Bounds on the charge dispersion of a superconducting island with Josephson energy −3 cos φ + 2 cos 2φ + 6 cos 3φ

A superconducting island has H = 4(n − g)² + V in units of its charging energy e²/2C, with V = −3 cos φ + 2 cos 2φ + 6 cos 3φ. The phase φ has period 2π, and n = −i d/dφ counts Cooper pairs, with no cut-off. The offset charge is g. V has local minima of −8.51 at φ ≈ ±1.06; a local minimum of −1.00 at φ = π; a local maximum of 5.00 at φ = 0; local maxima of 6.86 at φ ≈ ±2.21. Bound the charge dispersion, Δ, which is the ground energy at g = ½ minus that at g = 0.

Bounds, including derived ones, are rounded outwards (lower ones down, upper ones up). The relative width of Δ's interval comes from the printed numbers.

Gauging g away makes ψ periodic at g = 0 and antiperiodic at g = ½. Let E₀ be the lowest periodic level, and E₊ and E₋ the lowest even and odd antiperiodic ones, so that Δ = min(E₊, E₋) − E₀. In z = cos φ, V = 24z³ + 4z² − 21z − 2. Each of these states has the sign of a known function G, so μₜ = ∫zᵗ Gψ dφ are moments of a positive measure (Handy and Bessis). Write (H − E)Gh = GR, with primes for d/dz. Then ∫GRψ = 0 for h = zᵗ is their recursion, and their Hankel minors are nonnegative.
For E₀, with G = 1 and μ₀ = 1:
  R = (4z² − 4)h″ + 4zh′ + (24z³ + 4z² − 21z − 2 − E)h
  24μₜ₊₃ + 4μₜ₊₂ − 21μₜ₊₁ + [2(2t² − 1) − E]μₜ − 4t(t − 1)μₜ₋₂ = 0
  μ₃ = (2 + E + 21μ₁ − 4μ₂)/24
  μ₄ = (−2 − E − 33μ₁ + 6Eμ₁ + 130μ₂)/144
  μ₅ = (706 + 65E + 1389μ₁ − 12Eμ₁ − 1520μ₂ + 72Eμ₂)/1728
  μ₂μ₄ − μ₃² = (−4 − 4E − E² − 84μ₁ − 42Eμ₁ + 8μ₂ + 4Eμ₂ − 441μ₁² + 36μ₁μ₂ + 24Eμ₁μ₂ + 504μ₂²)/576 ≥ 0
For E₊, with G = cos(φ/2) and μ₀ = 1:
  R = (4z² − 4)h″ + (8z − 4)h′ + (24z³ + 4z² − 21z − 1 − E)h
  24μₜ₊₃ + 4μₜ₊₂ − 21μₜ₊₁ + [(4t² + 4t − 1) − E]μₜ − 4tμₜ₋₁ − 4t(t − 1)μₜ₋₂ = 0
  μ₃ = (1 + E + 21μ₁ − 4μ₂)/24
  μ₄ = (23 − E − 63μ₁ + 6Eμ₁ + 130μ₂)/144
  μ₅ = (593 + 65E + 2025μ₁ − 12Eμ₁ − 2168μ₂ + 72Eμ₂)/1728
  μ₂μ₄ − μ₃² = (−1 − 2E − E² − 42μ₁ − 42Eμ₁ + 100μ₂ + 4Eμ₂ − 441μ₁² − 84μ₁μ₂ + 24Eμ₁μ₂ + 504μ₂²)/576 ≥ 0
For E₋, with G = sin(φ/2) and μ₀ = 1:
  R = (4z² − 4)h″ + (8z + 4)h′ + (24z³ + 4z² − 21z − 1 − E)h
  24μₜ₊₃ + 4μₜ₊₂ − 21μₜ₊₁ + [(4t² + 4t − 1) − E]μₜ + 4tμₜ₋₁ − 4t(t − 1)μₜ₋₂ = 0
  μ₃ = (1 + E + 21μ₁ − 4μ₂)/24
  μ₄ = (−25 − E − 63μ₁ + 6Eμ₁ + 130μ₂)/144
  μ₅ = (689 + 65E + 873μ₁ − 12Eμ₁ − 2168μ₂ + 72Eμ₂)/1728
  μ₂μ₄ − μ₃² = (−1 − 2E − E² − 42μ₁ − 42Eμ₁ − 92μ₂ + 4Eμ₂ − 441μ₁² − 84μ₁μ₂ + 24Eμ₁μ₂ + 504μ₂²)/576 ≥ 0

An h with R > 0 contradicts this, and so excludes E. For G = 1 and E = −1.57,
  h = z⁷ + 10z⁶ + 6z⁵ − 30z⁴ − 63z³ − 5.1z² + 82.3z + 84.9
  h′ = 7z⁶ + 60z⁵ + 30z⁴ − 120z³ − 189z² − 10.2z + 82.3
  h″ = 42z⁵ + 300z⁴ + 120z³ − 360z² − 378z − 10.2
  R = 24z¹⁰ + 244z⁹ + 163z⁸ − 710.43z⁷ − 322.3z⁶ + 685.02z⁵ + 170.7z⁴ − 247.01z³ − 28.107z² + 22.911z + 4.293
R is positive for −1 < z < 1, with minimum 0.12 at z ≈ −0.862. As h > 0 too, the local energy E + R/h exceeds E, and E₀ > −1.57 (Barta).
For G = 1 and E = −1.5,
  h = −z⁷ − 10z⁶ − 6z⁵ + 30.6z⁴ + 62.8z³ + 4.9z² − 83.24z − 84.41
  h′ = −7z⁶ − 60z⁵ − 30z⁴ + 122.4z³ + 188.4z² + 9.8z − 83.24
  h″ = −42z⁵ − 300z⁴ − 120z³ + 367.2z² + 376.8z + 9.8
  R = −24z¹⁰ − 244z⁹ − 163z⁸ + 724.9z⁷ + 320.6z⁶ − 702.8z⁵ − 153.86z⁴ + 247.7z³ + 17.55z² − 25.93z + 3.005
R is positive for −1 < z < 1, with minimum 0.057 at z ≈ 0.193. Here h < 0, so the local energy E + R/h is below E, and E₀ < −1.5.
For G = cos(φ/2) and E = −1.35,
  h = −z⁷ + 100z⁶ + 130z⁵ − 216z⁴ − 800z³ − 355z² + 820z + 1369.5
  h′ = −7z⁶ + 600z⁵ + 650z⁴ − 864z³ − 2400z² − 710z + 820
  h″ = −42z⁵ + 3000z⁴ + 2600z³ − 2592z² − 4800z − 710
  R = −24z¹⁰ + 2396z⁹ + 3541z⁸ − 6988.35z⁷ − 5931z⁶ + 6229.5z⁵ + 3104.4z⁴ − 2021z³ − 418.25z² + 127.5z + 39.325
R is positive for −1 < z < 1, with minimum 1.1 at z ≈ 0.932. Also h > 0, so E₊ > −1.35.
For G = cos(φ/2) and E = −1.3,
  h = z⁷ − 300z⁶ − 400z⁵ + 670z⁴ + 2400z³ + 1080z² − 2487z − 4119
  h′ = 7z⁶ − 1800z⁵ − 2000z⁴ + 2680z³ + 7200z² + 2160z − 2487
  h″ = 42z⁵ − 9000z⁴ − 8000z³ + 8040z² + 14400z + 2160
  R = 24z¹⁰ − 7196z⁹ − 10821z⁸ + 21004.3z⁷ + 18162z⁶ − 19638z⁵ − 7967z⁴ + 5716z³ + 1035z² − 383.1z + 72.3
R is positive for −1 < z < 1, with minimum 7.8 at z ≈ 0.726. Here h < 0, so the local energy E + R/h is below E, and E₊ < −1.3.
Together these prove 0.15 < E₊ − E₀ < 0.27. The table has the best bounds found as more moments are used, each with an exactly checked h. Diagonalization guides the search for E.

moments up to | E₀ | E₊ | E₋ | Δ | seconds
z⁴ | [−7.7, 6.0] | [−7.6, 6.6] | [−4.3, 7.8] | ≤ 14.3 | 0.1
z⁶ | [−2.6, 0.8] | [−2.1, −0.5] | [−1.2, 2.9] | ≤ 2.1 | 0.09
z⁸ | [−2.01, −1.0] | [−1.56, −1.16] | [0.40, 0.97] | ≤ 0.85 | 0.09
z¹⁰ | [−1.558, −1.509] | [−1.342, −1.307] | [0.723, 0.741] | [0.167, 0.251] | 0.1
z¹² | [−1.5339, −1.5323] | [−1.32619, −1.32572] | [0.7310, 0.7334] | [0.20611, 0.20818] | 0.1
z¹⁶ | [−1.5330943, −1.5330904] | [−1.3259543, −1.3259522] | [0.73210969, 0.73211043] | [0.2071361, 0.2071421] | 0.2

The last interval for Δ has a width of 2.9×10⁻⁵ times its midpoint. At g = ½ the ground state is even about φ = 0 in this gauge, and the first excitation energy lies in [2.05806189, 2.05806473].

The same method gives Δ as the capacitance is scaled, with V and the unit of energy kept.

factor | Δ
0.5 | [0.91046, 0.91084]
1 | [0.2071361, 0.2071421]
2 | [0.02369064, 0.02369075]
3 | [0.00405665, 0.00405720]